Order of two Bloch levels at M in a simple cubic lattice with space group Pm3̄n

A particle in the infinite continuum has H = −∇² + V, with

V = −C₁
C₁ = cos 2x cos y − cos 2x cos z + cyclic

Lengths are in units of a/2π and energies of (2πħ/a)²/2m, for a cube of side a. Reciprocal vectors G = (h, j, l) have integer entries, and |G|² = h² + j² + l².

At Bloch vector k = (1/2, 1/2, 0), sector A is even under (x, y, z) → (x, y, −z), and odd under (−x, y, z) and (x, −y, z). Sector B is even under (−y + π, −x + π, z + π) and (−x, y, z), and odd under (y + π, x + π, −z + π). Bound their lowest levels, E_A and E_B, and Δ = E_B − E_A. “+ cyclic” adds the two images, under x → y → z → x, of all the terms before it in its sum.

Bounds are rounded outwards (lower ones down, upper ones up), and each term in a sum's upper bound is rounded up. Percentages, and bounds on Δ for this V, come from the printed numbers.

Term by term V ≥ −(1×6) = −6, and subdividing the cell proves V ≥ v = −4.01.

Sector A has symmetrized waves of kinetic energy 0.5, 1.5, 2.5, …, of which 13 are needed.

function | kinetic energy t | mean square
f₁ = sin(x/2) sin(y/2) | 0.5 | 1/4
f₂ = sin(3x/2) sin(y/2) | 2.5 | 1/4
f₃ = sin(x/2) sin(3y/2) | 2.5 | 1/4
f₄ = sin(3x/2) sin(y/2) cos z | 3.5 | 1/8
f₅ = sin(x/2) sin(3y/2) cos z | 3.5 | 1/8
f₆ = sin(5x/2) sin(y/2) | 6.5 | 1/4
f₇ = sin(3x/2) sin(y/2) cos 2z | 6.5 | 1/8
f₈ = sin(x/2) sin(5y/2) | 6.5 | 1/4
f₉ = sin(x/2) sin(3y/2) cos 2z | 6.5 | 1/8
f₁₀ = sin(5x/2) sin(y/2) cos z | 7.5 | 1/8
f₁₁ = sin(x/2) sin(5y/2) cos z | 7.5 | 1/8
f₁₂ = sin(5x/2) sin(3y/2) | 8.5 | 1/4
f₁₃ = sin(3x/2) sin(5y/2) | 8.5 | 1/4

C₁f₁ = (1/4) f₂ − (1/4) f₃ + (1/2) f₄ − (1/2) f₅ − (1/4) f₆ + (1/2) f₇ + (1/4) f₈ − (1/2) f₉ − (1/2) f₁₀ + (1/2) f₁₁ + (1/4) f₁₂ − (1/4) f₁₃
Vf₁ = −0.25 f₂ + 0.25 f₃ − 0.5 f₄ + 0.5 f₅ + 0.25 f₆ − 0.5 f₇ − 0.25 f₈ + 0.5 f₉ + 0.5 f₁₀ − 0.5 f₁₁ − 0.25 f₁₂ + 0.25 f₁₃

So f₁ has energy θ = 0.5, and squared couplings (after normalization) w₂ = 0.25² = 0.0625, w₃ = 0.25² = 0.0625, w₄ = 0.5²/2 = 0.125, w₅ = 0.5²/2 = 0.125, w₆ = 0.25² = 0.0625, w₇ = 0.5²/2 = 0.125, w₈ = 0.25² = 0.0625, w₉ = 0.5²/2 = 0.125, w₁₀ = 0.5²/2 = 0.125, w₁₁ = 0.5²/2 = 0.125, w₁₂ = 0.25² = 0.0625 and w₁₃ = 0.25² = 0.0625. W = V − v is nonnegative with mean 4.01 in f₁, so Cauchy–Schwarz gives W ≥ |Wf₁⟩⟨Wf₁|/⟨f₁, Wf₁⟩ (Aronszajn). This rank-one term lifts the lowest level of −∇² + v from −3.51 to at least E, for any E between that and the next level, −2.51, at which Σ w/(t + v − E) ≤ 4.01²/(E + 3.51) − 4.01. At E = −2.52 the left side is 0.125/1.01 + 0.25/2.01 + 0.375/5.01 + 0.25/6.01 + 0.125/7.01 ≤ 0.124 + 0.125 + 0.075 + 0.042 + 0.018 = 0.384 and the right is at least 12.232, so E_A ≥ −2.52. V averages −0.25 in f₄, so f₁ + u f₄ has energy (0.5 − 0.5 u + 1.625 u²)/(1 + 0.5 u²), and u = 0.18 gives E_A ≤ 0.46.

Sector B starts at t = 0.5, 2.5, 3.5, …, of which nine are needed.

function | t | mean square
g₁ = cos(x/2) sin(y/2) | 0.5 | 1/4
g₂ = cos(3x/2) sin(y/2) − cos(x/2) sin(3y/2) | 2.5 | 1/2
g₃ = cos(3x/2) sin(y/2) cos z + cos(x/2) sin(3y/2) cos z | 3.5 | 1/4
g₄ = cos(3x/2) sin(3y/2) | 4.5 | 1/4
g₅ = cos(x/2) sin(y/2) cos 2z | 4.5 | 1/8
g₆ = cos(5x/2) sin(y/2) + cos(x/2) sin(5y/2) | 6.5 | 1/2
g₇ = cos(3x/2) sin(y/2) cos 2z − cos(x/2) sin(3y/2) cos 2z | 6.5 | 1/4
g₈ = cos(5x/2) sin(y/2) cos z − cos(x/2) sin(5y/2) cos z | 7.5 | 1/4
g₉ = cos(5x/2) sin(3y/2) − cos(3x/2) sin(5y/2) | 8.5 | 1/2

C₁g₁ = −(1/4) g₂ − (1/2) g₃ + (1/2) g₄ + g₅ − (1/4) g₆ + (1/2) g₇ − (1/2) g₈ + (1/4) g₉
Vg₁ = 0.25 g₂ + 0.5 g₃ − 0.5 g₄ − g₅ + 0.25 g₆ − 0.5 g₇ + 0.5 g₈ − 0.25 g₉

Here θ = 0.5, and w₂ = 0.25²×2 = 0.125, w₃ = 0.5² = 0.25, w₄ = 0.5² = 0.25, w₅ = 1²/2 = 0.5, w₆ = 0.25²×2 = 0.125, w₇ = 0.5² = 0.25, w₈ = 0.5² = 0.25 and w₉ = 0.25²×2 = 0.125. Now W has mean 4.01, and E = −1.55 lies between −3.51 and −1.51. The sum is 0.125/0.04 + 0.25/1.04 + 0.75/2.04 + 0.375/4.04 + 0.25/5.04 + 0.125/6.04 ≤ 3.125 + 0.241 + 0.368 + 0.093 + 0.050 + 0.021 = 3.898, against 4.01²/1.96 − 4.01 ≥ 4.194, so E_B ≥ −1.55. V averages 0 in g₅, so g₁ + u g₅ has energy (0.5 − u + 2.25 u²)/(1 + 0.5 u²), and u = 0.24 gives E_B ≤ 0.38.

So far −2.01 ≤ Δ ≤ 2.9, which leaves the order open. Now let P project on a sector's n functions of least kinetic energy, listed above or not. Ritz's upper bound ignores the rest. Schur's lower bound keeps the couplings to them, but lowers V to −4.01 among them. Aronszajn's lowers W = V + 4.01 ≥ 0 to WP(PWP)⁻¹PW, and also bounds the second level, which Temple's inequality needs.

sector | n | Ritz (upper) | Schur | Aronszajn | Temple | (upper − best lower)/splitting | time
A | 1 | 0.50 | −2.52 | −2.52 | no bound | 2884% | 4 ms
A | 4 | 0.44 | −1.00 | −0.80 | no bound | 1184% | 4 ms
A | 9 | 0.31 | −0.09 | −0.02 | −1.32 | 315% | 5 ms
A | 21 | 0.147 | 0.123 | 0.125 | −0.064 | 21% | 6 ms
A | 52 | 0.1313 | 0.1301 | 0.1301 | 0.1102 | 1.1% | 11 ms
A | 119 | 0.1303508 | 0.1303448 | 0.1303449 | 0.1301411 | 0.0056% | 31 ms
A | 264 | 0.13034543 | 0.13034541 | 0.13034541 | 0.13034524 | 1.9×10⁻⁵% | 0.1 s
B | 1 | 0.50 | −1.61 | −1.55 | no bound | 1958% | 4 ms
B | 3 | 0.35 | −0.69 | −0.48 | −13.67 | 793% | 5 ms
B | 7 | 0.13 | −0.06 | −0.04 | −0.19 | 162% | 5 ms
B | 16 | 0.0319 | 0.0238 | 0.0242 | −0.0067 | 7.4% | 5 ms
B | 37 | 0.02580 | 0.02560 | 0.02561 | 0.02413 | 0.18% | 8 ms
B | 84 | 0.02563511 | 0.02563459 | 0.02563460 | 0.02562678 | 0.00049% | 17 ms

Hence −0.10471083 ≤ Δ ≤ −0.10471030, and B is lower. Among all the levels at this k (uncertified), E_A is shared by bands 3 and 4 and E_B is band 2.

First-order perturbation theory gives Δ = 0, missing the splitting. Second order gives 0.5 − 0.125/2 − 0.25/3 − 0.375/6 − 0.25/7 − 0.125/8 ≈ 0.240 for A, which is provably too high, by about 105% of |Δ|. For B it gives 0.5 − 0.125/2 − 0.25/3 − 0.75/4 − 0.375/6 − 0.25/7 − 0.125/8 ≈ 0.053, which is provably too high, by about 26% of |Δ|.

With λV in place of V, the two unrounded second-order sums predict Δ ≈ −0.1875 λ².

λ | predicted | certified Δ
−1 | −0.188 | [−0.118, −0.117]
0.25 | −0.0117 | [−0.0114, −0.0113]
0.5 | −0.0469 | [−0.0417, −0.0416]
1 | −0.188 | [−0.105, −0.104]
2 | −0.750 | [−0.0549, −0.0548]
4 | −3.00 | [−0.00473, −0.00472]